Bounds on the magnetization of the two-orbital Kanamori model on the dimerized chain at n = 2

Spin-½ electrons move on an infinite one-dimensional lattice with sites A and B in each cell. Each site i also has a second orbital, labelled i′. Each cell's bonds, with the far end's cell offset in brackets, are of two types:
  α (strong): A–B, with t = 1, t′ = 0.5
  β (weak): B–A(1), with t = 0.3, t′ = 0.15
Each site has two bonds.

  H = Σ_bonds [−t T_ij − t′ T_i′j′] + Σ_sites [(U/2) q_i² + (U₂/2) q_i′² + U′ q_i q_i′ − J_H(2 S_i·S_i′ + (1/2) q_i q_i′ − P_ii′)],

with T_ij = Σ_σ (c†_iσ c_jσ + h.c.), q_i = n_i − 1, S_i the spin at i and P_ij = c†_i↑ c†_i↓ c_j↓ c_j↑ + h.c. Here U = 6, U₂ = 6, U′ = 3 and J_H = 1.5. There are n = 2 electrons per site, or 4 per cell. Let m be twice the total Sᶻ per site, and e(m) the lowest energy per site at that m. How large can m be in a ground state, with and without a field term −b m?

Bounds are rounded outwards (lower ones down, upper ones up), and the lines' intercepts down; a tiny safety margin can shift even round values. Percentages come from the printed numbers, and the percentage of saturation is rounded up.

Lower bounds come from Anderson's argument. In a symmetry-averaged state equivalent terms have equal means, so one cell of H − 2bSᶻ has the same mean as any cluster operator h with the same total coefficient for each type of term. That mean is at least the lowest level of h over all particle numbers, or the sum of these if several clusters share h. All sites are equivalent. The coefficients are optimized on the sites A0 B0 (I) and B0 A1 (II), and then on A0 B0 A1, there with T_ij and S_i·S_j allowed on further pairs, in 1 s a point. Sites are named by position, so B1 is site B of cell 1. Upper bounds are from matrix-product states of bond dimension up to 56. The gap between the two is given relative to the energy 0.2570 that the lowest trial state gains over uncorrelated sites, filled at random so as to minimize just the on-site terms. These have energy −0.7500.

At m = 1/2, with sites numbered from 1 as listed, the coefficients on two sites, at b = 0.14, round to
  h on I = −T_12 − 0.5 T_1′2′ + 2.31(P_11′ + P_22′)/2 − 4.62(S_1·S_1′ + S_2·S_2′)/2 + 4.62(q_1² + q_2²)/2 + 4.61(q_1′² + q_2′²)/2 + 3.46(q_1 q_1′ + q_2 q_2′)/2 − 0.43(Sᶻ_1 + Sᶻ_2)/2 − 0.43(Sᶻ_1′ + Sᶻ_2′)/2.
  h on II = −0.3 T_12 − 0.15 T_1′2′ + 0.69(P_11′ + P_22′)/2 − 1.38(S_1·S_1′ + S_2·S_2′)/2 + 1.38(q_1² + q_2²)/2 + 1.39(q_1′² + q_2′²)/2 + 1.04(q_1 q_1′ + q_2 q_2′)/2 − 0.13(Sᶻ_1 + Sᶻ_2)/2 − 0.13(Sᶻ_1′ + Sᶻ_2′)/2.
With 0, 1, 2, … electrons the lowest levels are about 12.69, 7.54, 3.37, 0.41, −1.799, 0.41, 3.37, 7.54, 12.69 on I; 3.81, 2.27, 1.01, 0.12, −0.539, 0.12, 1.01, 2.27, 3.81 on II. The proved minima give e ≥ [−1.7989 − 0.5389 + 0.14]/2 = −1.0989. A separate certificate, not shown, has less rounded coefficients, and its own minima over all particle numbers give −1.0988.

At m = 5/3, the coefficients on two sites, at b = 0.28, round to
  h on I = −T_12 − 0.5 T_1′2′ + 1.89(P_11′ + P_22′)/2 − 3.98(S_1·S_1′ + S_2·S_2′)/2 + 4.74(q_1² + q_2²)/2 + 4.81(q_1′² + q_2′²)/2 + 2.64(q_1 q_1′ + q_2 q_2′)/2 − 0.92(Sᶻ_1 + Sᶻ_2)/2 − 0.79(Sᶻ_1′ + Sᶻ_2′)/2.
  h on II = −0.3 T_12 − 0.15 T_1′2′ + 1.11(P_11′ + P_22′)/2 − 2.02(S_1·S_1′ + S_2·S_2′)/2 + 1.26(q_1² + q_2²)/2 + 1.19(q_1′² + q_2′²)/2 + 1.86(q_1 q_1′ + q_2 q_2′)/2 − 0.2(Sᶻ_1 + Sᶻ_2)/2 − 0.33(Sᶻ_1′ + Sᶻ_2′)/2.
The levels are about 12.19, 7.27, 3.20, 0.25, −1.850, 0.25, 3.20, 7.27, 12.19 on I; 4.31, 2.40, 0.87, −0.14, −0.770, −0.14, 0.87, 2.40, 4.31 on II. The proved minima give e ≥ [−1.8501 − 0.7701 + 0.28 × 10/3]/2 ≥ −0.8435. A separate certificate with less rounded coefficients gives −0.8431.

The table's other lower bounds, including all those on 3 sites, come from separate certificates that are not shown. Unless stated otherwise, what follows uses the better lower bound in each row. Full polarization is m = 2. Each certificate holds at every m, as a line of slope b below e(m).
m | lower bound, 2 sites | lower bound, 3 sites | upper bound | gap | the better bound's line
0 | −1.1688 | −1.0114 | −1.0070 | 1.7% | −1.0114
1/2 | −1.0988 | −0.9759 | −0.9679 | 3.1% | −1.0184 + 0.085m
1 | −1.0286 | −0.9270 | −0.9223 | 1.8% | −1.043 + 0.116m
4/3 | −0.9361 | −0.8769 | −0.8678 | 3.5% | −1.1196 + 0.182m
3/2 | −0.8896 | −0.8452 | −0.8395 | 2.2% | −1.1302 + 0.19m
5/3 | −0.8431 | −0.8135 | −0.8102 | 1.3% | −1.1302 + 0.19m
The fully polarized state is a single product state, with e(2) = −0.75 exactly.

Without a field, no line may lie above a trial energy at the ground state's m. Here the state with m = 0 reaches −1.0070, so m ≤ (−1.0070 + 1.0184)/0.085 ≤ 0.14. That is 7% of saturation at most. By convexity and spin reversal e(0) is the minimum, so full polarization costs at least −0.7500 + 1.0070 = 0.257 and at most −0.7500 + 1.0114 = 0.2614 per site. To beat the state with m = 5/3, saturation needs b ≥ (−0.7500 + 0.8102)/(1/3) ≥ 0.180.

In a field, m minimizes e − bm. A line a + sm and a trial value Φ of e − bm then require a + (s − b)m ≤ Φ.
  At b = 0.04 the state with m = 0 reaches −1.0070, so m ≤ (−1.0070 + 1.0184)/(0.085 − 0.04) ≤ 0.26.
  At b = 0.08 the state with m = 1/2 reaches −1.0079, so m ≤ (−1.0079 + 1.0430)/(0.116 − 0.08) ≤ 0.98.
  At b = 0.12 the state with m = 1 reaches −1.0423, so m ≥ (−1.0423 + 1.0184)/(0.085 − 0.12) ≥ 0.68 and m ≤ (−1.0423 + 1.1196)/(0.182 − 0.12) ≤ 1.25.
  At b = 0.16 the state with m = 1 reaches −1.0823, so m ≥ (−1.0823 + 1.0430)/(0.116 − 0.16) ≥ 0.89 and m ≤ (−1.0823 + 1.1302)/(0.19 − 0.16) ≤ 1.60.

Convexity also brackets the field that holds a given m between chords:
  m = 1/2: b ≥ (−0.9759 + 1.0070)/0.5 ≥ 0.06 and b ≤ (−0.9223 + 0.9759)/0.5 ≤ 0.11
  m = 1: b ≥ (−0.9270 + 0.9679)/0.5 ≥ 0.08 and b ≤ (−0.8395 + 0.9270)/0.5 ≤ 0.18
  m = 4/3: b ≥ (−0.8769 + 0.9223)/(1/3) ≥ 0.13 and b ≤ (−0.7500 + 0.8769)/(2/3) ≤ 0.20
  m = 3/2: b ≥ (−0.8452 + 0.9223)/0.5 ≥ 0.15 and b ≤ (−0.7500 + 0.8452)/0.5 ≤ 0.20
  m = 5/3: b ≥ (−0.8135 + 0.9223)/(2/3) ≥ 0.16 and b ≤ (−0.7500 + 0.8135)/(1/3) ≤ 0.20